Two-mode Dicke model of 2 + 1 qubits with a diamagnetic term

Qubits with Pauli matrices X, Y, Z form groups of N = 2 and 1, and Σₛ sums over group s. They couple to two untruncated modes through q = a + a†, q′ = b + b† and yₛ = ΣₛXᵢ/√Nₛ. In units of a's quantum,
H = a†a + b†b + Σ₁Zᵢ + 2Σ₂Zᵢ + 0.25q² + 0.6qy₁ + 0.5qy₂ + 0.5q′y₂.
Enclose the ground energy E over all spin sectors, and ⟨q²⟩.

Bounds and percentage ranges are rounded outwards (lower ends down, upper ends up), and product states' energies are rounded up. Gaps and percentage errors come from the printed numbers.

With |A|² = A†A, a†a = |a − a†|²/4 + q²/4 − 1/2, so the commuting coordinates x = (q, q′, y₁, y₂) have the potential xᵀKx/4, with K = [2, 0, 1.2, 1; 0, 1, 0, 1; 1.2, 0, 0, 0; 1, 1, 0, 0]. The qubits' splittings are Δ = 2, 4. If each group were an oscillator (Holstein–Primakoff), the squared frequencies would be the eigenvalues of diag(1, 1, 2, 4)(K + diag(0, 0, 2, 4)), so z⁴ − 23z³ + 115.12z² − 139.04z + 45.44 = 0 and z ≈ 0.552, 1.02, 4.89, 16.5. The unrounded roots estimate E as (Σ√z − 8)/2 − 4 ≈ −3.98484. A product state with ⟨X⟩ = 0, 0, and each mode in its best Gaussian state, gives E ≤ −3.7928. Ritz's method on 2976 permutation-symmetric states about it gives E ≤ −3.9704, a gain of C ≈ 0.178.

From below, subtract |A|²/4 for one operator A on each mode and each qubit, as if the ground state were a Gaussian in x.
For a: A = (a − a†) + 1.259q − 0.074q′ + 0.383y₁ + 0.202y₂. Its commutator leaves (1.259 − 1)/2 = 0.1295.
For b: A = (b − b†) − 0.074q + 0.913q′ + 0.014y₁ + 0.215y₂. Its commutator leaves (0.913 − 1)/2 = −0.0435.
For a qubit of group 1: A = −icY + 1.465(X − y₁/√2) + (0.516q + 0.019q′ + 1.412y₁ − 0.019y₂)/√2. Its own X has the weight 1.465 + (1.412 − 1.465)/2 = 1.4385, so c = 2/1.4385 ≈ 1.39034 makes the commutator supply Z. In the sum over the group, Σ(X − y/√N)² = N − y² and its cross terms cancel, so the group costs 2(c² + 1.465²)/4 ≤ 2.0397.
For the single qubit: A = −icY + 0.377q + 0.4q′ − 0.026y₁ + 2.047y₂, with c = 4/2.047. Adding 2.069²(y₂² − 1)/4 = 0 makes its cost (c² + 2.069²)/4 ≤ 2.0248.
Let W's rows be the linear forms in x that end each A. What is left of K is
K + diag(0, 0, 1.465², 2.069²) − WᵀW = [0.001058, 0.000124, 0.000049, −0.000323; 0.000124, 0.000594, −0.000868, 0.000214; 0.000049, −0.000868, 0.00492, −0.000326; −0.000323, 0.000214, −0.000326, 0.003162].
That is positive semidefinite, with the nonzero pivots 0.0011, 5.8e-4, 0.0036, 0.0030, so E ≥ 0.1295 − 0.0435 − 2.0397 − 2.0248 = −3.9785.

With more digits, and with parts of W left out:
restriction | lower bound | gap/C | time
no x in the modes' A (adiabatic) | −5.001 | 5.8 | 50 ms
W diagonal | −5.557 | 8.9 | 20 ms
no q or q′ in the qubits' A | −4.373 | 2.3 | 20 ms
no y in the modes' A | −4.057 | 0.49 | 20 ms
no restriction | −3.9759 | 0.031 | 10 ms
The oscillator estimate is too low by 5.0% to 8.2% of C.

Re-optimized squares give H + 0.05q² ≥ −3.9309 and H − 0.05q² ≥ −4.0253. Subtracting E ≤ −3.9704 and dividing shows 0.79 ≤ ⟨q²⟩ ≤ 1.098 in the ground state, where a's vacuum has 1.

With one thing changed, and C taken afresh in each row:
change | product state's ⟨X⟩ | its energy | oscillator estimate | E | gap/C
mode–qubit couplings × 0.25 | 0, 0 | −3.792893 | −3.802813 | [−3.802796, −3.802783] | 0.0013
× 0.5 | 0, 0 | −3.79289 | −3.83379 | [−3.83348, −3.83326] | 0.0054
× 0.75 | 0, 0 | −3.7928 | −3.8903 | [−3.8884, −3.8871] | 0.014
× 1.5 | 0.636, 0.648 | −3.934 | unstable | [−4.391, −4.300] | 0.25
× 2 | 0.9, 0.904 | −5.292 | unstable | [−5.708, −5.387] | 3.4
each N × 4 | 0, 0 | −15.7928 | −15.9848 | [−15.9824, −15.9804] | 0.011
each N × 20 | 0, 0 | −79.79289 | −79.98484 | [−79.98435, −79.98390] | 0.0024